TM gap above band 3 of a rectangular photonic crystal of round rods, with plane group pm

Light in the plane of an infinite crystal obeys −∇²E = (2πν)² εE, for the field perpendicular to the plane, where ν is 1 over the vacuum wavelength. The cell is spanned by perpendicular vectors of lengths 1 and 0.8. With centres in fractional coordinates, ε = 12 in a disc of radius 0.1 centred at (0, 0.8); ε = 12 in discs of radius 0.07 centred at (0.2, 0.2) and (0.8, 0.2); and ε = 1 elsewhere. Bound max ν₃(k) and min ν₄(k) over the Brillouin zone.

Bounds, including that on |k|, are rounded outwards (lower ones down, upper ones up). So are the percentages that bound gap/midgap, which come from the printed bounds on ν.

Wave vectors are listed in the reciprocal basis, so exp(2πi G·r) is periodic for integers G = (h, j), and |G|² = h² + 1.5625j². The discs fill f = π×0.1²/0.8 ≈ 0.03927 and 2×π×0.07²/0.8 ≈ 0.03848 of the cell. So ε has mean 1.855 and Fourier coefficients 11 × Σ f F S, where F = 2J₁(x)/x at x = 2π|G| × radius, and S is the mean of exp(−2πi G·r) over the centres. These are the first few, with each entry calculated from unrounded values:

G | G² | x | F | S | coefficient
(1, 0) | 1 | 0.63, 0.44 | 0.951, 0.976 | 1, 0.309 | 0.539
(0, 1) | 1.5625 | 0.79, 0.55 | 0.925, 0.963 | 0.309 + 0.951i, 0.309 − 0.951i | 0.249 − 0.008i
(1, 1) | 2.5625 | 1.01, 0.70 | 0.879, 0.939 | 0.309 + 0.951i, 0.095 − 0.294i | 0.155 + 0.244i
(2, 0) | 4 | 1.26, 0.88 | 0.815, 0.906 | 1, −0.809 | 0.042
(2, 1) | 5.5625 | 1.48, 1.04 | 0.749, 0.871 | 0.309 + 0.951i, −0.25 + 0.769i | 0.008 + 0.592i
(0, 2) | 6.25 | 1.57, 1.10 | 0.722, 0.856 | −0.809 + 0.588i, −0.809 − 0.588i | −0.545 − 0.030i
(1, 2) | 7.25 | 1.69, 1.18 | 0.682, 0.835 | −0.809 + 0.588i, −0.25 − 0.182i | −0.327 + 0.109i

Write [g] for a function's matrix in the kept plane waves. Ritz's method, with [ε], gives upper bounds. By Cauchy–Schwarz, multiplication by a positive g is at least the operator that is [1/g]⁻¹ on those waves and 0 on the rest. Apply that to g = c − ε, with a constant c > 12. The omitted waves then decouple and see ε = c. So replacing [ε] by c − [1/g]⁻¹ gives lower bounds, so long as each omitted wave has |k + G|² ≥ cν².

Symmetry and time reversal leave 1/4 of the zone, a quadrilateral with corners Γ = (0, 0), X = (1/2, 0), Y = (0, 1/2) and S = (1/2, 1/2). There |k| ≤ 0.801, so c = (least omitted |G| − 0.801)²/0.92², rounded down, serves up to ν = 0.92. Where a coarse search puts the edges:

waves | next G² | c | ν₃ at Y | ν₄ at S | time
15 | 6.25 | 3.41 | ≤ 0.716, no lower bound | ≤ 0.779, no lower bound | 4 ms
47 | 18.0625 | 14 | [0.560, 0.668] | [0.713, 0.775] | 15 ms
133 | 55.0625 | 51.7 | [0.6472, 0.6556] | [0.7681, 0.7709] | 90 ms
353 | 140.5625 | 144 | [0.6529, 0.6550] | [0.76990, 0.77043] | 1.3 s

With 353 waves, the symmetry points and corners have:

k | vacuum ν² | ν₃ | ν₄
Γ | 0, 1 (×2), 25/16 (×2) | [0.629, 0.632] | [0.833, 0.835]
X | 1/4 (×2), 29/16 (×4) | [0.627, 0.630] | [0.861, 0.863]
Y | 0.39 (×2), 1.39 (×4) | [0.652, 0.655] | [0.846, 0.848]
S | 0.64 (×4) | [0.567, 0.569] | [0.769, 0.771]

The quadratic form is convex in k. So on a triangle, the top Ritz value in the centre's three lowest states is greatest at a corner, and bounds ν₃ from above. Five triangles give ν₃ ≤ 0.6939:

corners | its ν there
Γ, Y, (1/4, 1/4) | 0.6632, 0.6939, 0.6247
Γ, X, (1/4, 1/4) | 0.6836, 0.6509, 0.6212
(1/4, 1/4), Y, (1/4, 1/2) | 0.6234, 0.6830, 0.6299
(1/4, 1/4), (1/4, 1/2), S | 0.6210, 0.6356, 0.5879
(1/4, 1/4), X, S | 0.6131, 0.6798, 0.6301

For ν₄, take the lower-bound form, replace it by its tangent in k at the centre, and add a large penalty, of rank three, on its own three lowest states there. The least eigenvalue is then at most ν₄², and concave in k, so it's least at a corner. Five triangles give ν₄ ≥ 0.7056:

corners | its ν there
Γ, Y, (1/4, 1/4) | 0.7722, 0.7547, 0.8097
Γ, X, (1/4, 1/4) | 0.7768, 0.8284, 0.8100
(1/4, 1/4), Y, S | 0.7939, 0.7995, 0.7056
(1/4, 1/4), X, (1/2, 1/4) | 0.8102, 0.8442, 0.8215
(1/4, 1/4), (1/2, 1/4), S | 0.8117, 0.8171, 0.7120

Now bisect the worst cell repeatedly, each half keeping its parent's bound if that is better.

triangles | max ν₃ ≤ | min ν₄ ≥ | gap/midgap ≥ | time
2 + 2 | 0.7120 | 0.6033 | not proved | 0.8 s
5 + 5 | 0.6939 | 0.7056 | 1.6% | 2.2 s
20 + 20 | 0.6558 | 0.7691 | 15.9% | 10 s
80 + 80 | 0.6550 | 0.7699 | 16.1% | 36 s

So 0.6550 < ν < 0.7699 has no TM mode. Conversely ν₃ ≥ 0.6529 at Y and ν₄ ≤ 0.77043 at S, which encloses both edges and limits the ratio to 16.6%. Before rounding, the cutoff's uncertainty in those two levels makes up nearly all of the enclosures' combined width. Those two Ritz states hold 83% and 13% of their electric energy where ε = 12.

TE modes fill this gap: band 2 runs from below 0.487 at X to above 0.886 at Γ.

With 147 waves and other sizes:

radius | max ν₃ | min ν₄
0.085, 0.055 | [0.734, 0.753] | [0.785, 0.788]
0.095, 0.065 | [0.671, 0.685] | [0.774, 0.778]
0.105, 0.075 | [0.618, 0.630] | [0.757, 0.763]
0.115, 0.085 | [0.575, 0.586] | [0.734, 0.742]

Raising ε anywhere lowers every frequency, so 0.685 < ν < 0.757 stays free of TM modes even if each radius errs independently by up to 0.005.